Partition function of an Ising spin glass on a 3×5 torus

Spins σ = ±1 on sites a to o have H = −ΣJσσ′ over 30 bonds.
J = 1: ae, af, ak, bc, bg, bl, cd, ch, cm, di, dn, ej, eo, fg, fj, fk, gl, hi, hm, ij, in, jo, mn, no
J = −1: ab, de, gh, kl, ko, lm
Bound ln Z at kT = 1.

Bounds are rounded outwards (lower ones down, upper ones up), and the gaps between them come from the printed numbers.

As a trial state, keep only the tree af, ak, bl, ch, di, ej, eo, fj, gl, hi, hm, in, kl, lm. Correlations multiply along it, with t = tanh(1) = 0.76159, so the other bonds' J⟨σσ⟩ are: ab via kl, t³; ae via fj, t³; bc via lmh, −t⁴; bg via l, t²; cd via hi, t³; cm via h, t²; de via ihmlkafj, −t⁹; dn via i, t²; fg via akl, −t⁴; fk via a, t²; gh via lm, t³; ij via hmlkaf, t⁷; jo via e, t²; ko via afje, −t⁵; mn via hi, t³; no via ihmlkafje, t¹⁰. Gibbs–Bogoliubov adds (5t² + 5t³ − 2t⁴ − t⁵ + t⁷ − t⁹ + t¹⁰)/T to 15 ln 2 + 14 ln cosh(1), so ln Z ≥ 20.777. Retuning the tree's correlations gives 22.900, with hm moving most, to 0.999.

If a random tree contains each bond with probability ρ, then H is the mean of tree models with couplings J/ρ, and convexity bounds ln Z from above. With the three trees
ae, ak, bc, cm, di, eo, fg, gh, hi, hm, jo, kl, lm, no
ae, af, bg, ch, dn, ej, fk, gl, hi, ij, in, kl, ko, mn
ab, ak, bl, cd, de, dn, eo, fj, fk, gh, gl, ij, in, lm
equally likely, ln Z ≤ 15 ln 2 + 6 ln cosh(3) + 8 ln cosh(3/2) ≤ 31.097. Over all 10,609,215 spanning trees, ρ is the effective resistance: 38/87 on af, ak, bg, bl, ch, cm, di, dn, ej, eo, fk, gl, hm, in, jo; 72/145 on ab, ae, bc, cd, de, fg, fj, gh, hi, ij, kl, ko, lm, mn, no. That gives 30.892.

Any n sites can hold Σρ ≤ n − 1, and within that limit the best ρ evens out |J|/ρ. The densest part is the whole graph, with Σ|J| = 30 for 14 tree bonds. So ln Z ≤ 15 ln 2 + 14 ln cosh(15/7) ≤ 30.885, whatever the signs.

Splitting Z by the relative signs of some spins merges them into one, which feels the sum of their fields. Each line bounds one branch's ln Z with its own best ρ, after any constant ΣJσσ′/T among the merged spins.
a = g: field e + 2f − h + k + l; 14 ln 2 + 12 ln cosh(13/6) + ln cosh(2) ≤ 28.8678
a = −g: field −2b + e + h + k − l; 14 ln 2 + 12 ln cosh(13/6) + ln cosh(2) ≤ 28.8678
a = g = o: field 2e + 2f − h + j + l + n; 13 ln 2 + 3 ln cosh(7/3) + 6 ln cosh(13/6) + 3 ln cosh(2) ≤ 26.853906
a = g = −o: field 2f − h − j + 2k + l − n; 13 ln 2 + 2 ln cosh(5/2) + 8 ln cosh(17/8) + 2 ln cosh(2) ≤ 26.856186
a = −g = o: field −2b + 2e + h + j − l + n; 13 ln 2 + 10 ln cosh(23/10) + 2 ln cosh(3/2) ≤ 26.890339
a = −g = −o: field −2b + h − j + 2k − l − n; 13 ln 2 + 3 ln cosh(7/3) + 6 ln cosh(13/6) + 3 ln cosh(2) ≤ 26.853906
a = g = o = i: field d + 2e + 2f + 2j + l + 2n; 12 ln 2 + 3 ln cosh(8/3) + 2 ln cosh(5/2) + 6 ln cosh(11/6) ≤ 24.873
a = g = o = −i: field −d + 2e + 2f − 2h + l; 12 ln 2 + 11 ln cosh(2) ≤ 22.893
a = g = −o = i: field d + 2f + 2k + l; 12 ln 2 + 2 ln cosh(5/2) + ln cosh(2) + 6 ln cosh(5/3) + 2 ln cosh(3/2) ≤ 21.033
a = g = −o = −i: field −d + 2f − 2h − 2j + 2k + l − 2n; 12 ln 2 + 3 ln cosh(8/3) + 6 ln cosh(7/3) + 2 ln cosh(2) ≤ 26.801
a = −g = o = i: field −2b + d + 2e + 2h + 2j − l + 2n; 12 ln 2 + 9 ln cosh(23/9) + 2 ln cosh(3/2) ≤ 26.845
a = −g = o = −i: field −2b − d + 2e − l; 12 ln 2 + 8 ln cosh(2) + 3 ln cosh(4/3) ≤ 21.040
a = −g = −o = i: field −2b + d + 2h + 2k − l; 12 ln 2 + 6 ln cosh(7/3) + 2 ln cosh(2) + 3 ln cosh(4/3) ≤ 22.988
a = −g = −o = −i: field −2b − d − 2j + 2k − l − 2n; 12 ln 2 + 3 ln cosh(7/3) + 4 ln cosh(9/4) + 4 ln cosh(2) ≤ 24.839
The table sums Z over these branches and those of further splits, giving each its own retuned tree for the lower bound. The spins are picked greedily for the upper bound, in an untimed search. Gaps are relative to ln Z − 15 ln 2, which by enumeration is 12.851.
spins merged | ln Z ≥ | ln Z ≤ | gap | time
ag | 22.925 | 29.561 | 52% | 0.2 s
ago | 23.019 | 28.250 | 41% | 0.3 s
agoi | 23.115 | 27.668 | 35% | 0.6 s
agoie | 23.146 | 26.154 | 23% | 0.9 s
agoiek | 23.172 | 25.484 | 18% | 2 s
agoiekc | 23.187 | 24.867 | 13% | 3 s
agoiekcl | 23.225 | 23.915 | 5.4% | 4 s

Of five rings of 3 bonds, none is frustrated; of 15 rings of 4 bonds, abgf, aeok, bchg, bcml, deji, deon, fglk and fjok are frustrated. Enumeration gives the levels −22 (×2), −18 (×72), −14 (×452), −10 (×1906), … and ln Z = 23.248. Bethe's choice ρ = 1 gives 23.411. At other temperatures, without branching, ln Z is bounded as follows.
T | tree ≥ | exact | reweighted ≤
4 | 10.95 | 11.39 | 12.32
2 | 13.47 | 14.29 | 17.25
1/2 | 44.69 | 44.71 | 60.70
1/4 | 88.69 | 88.69 | 120.70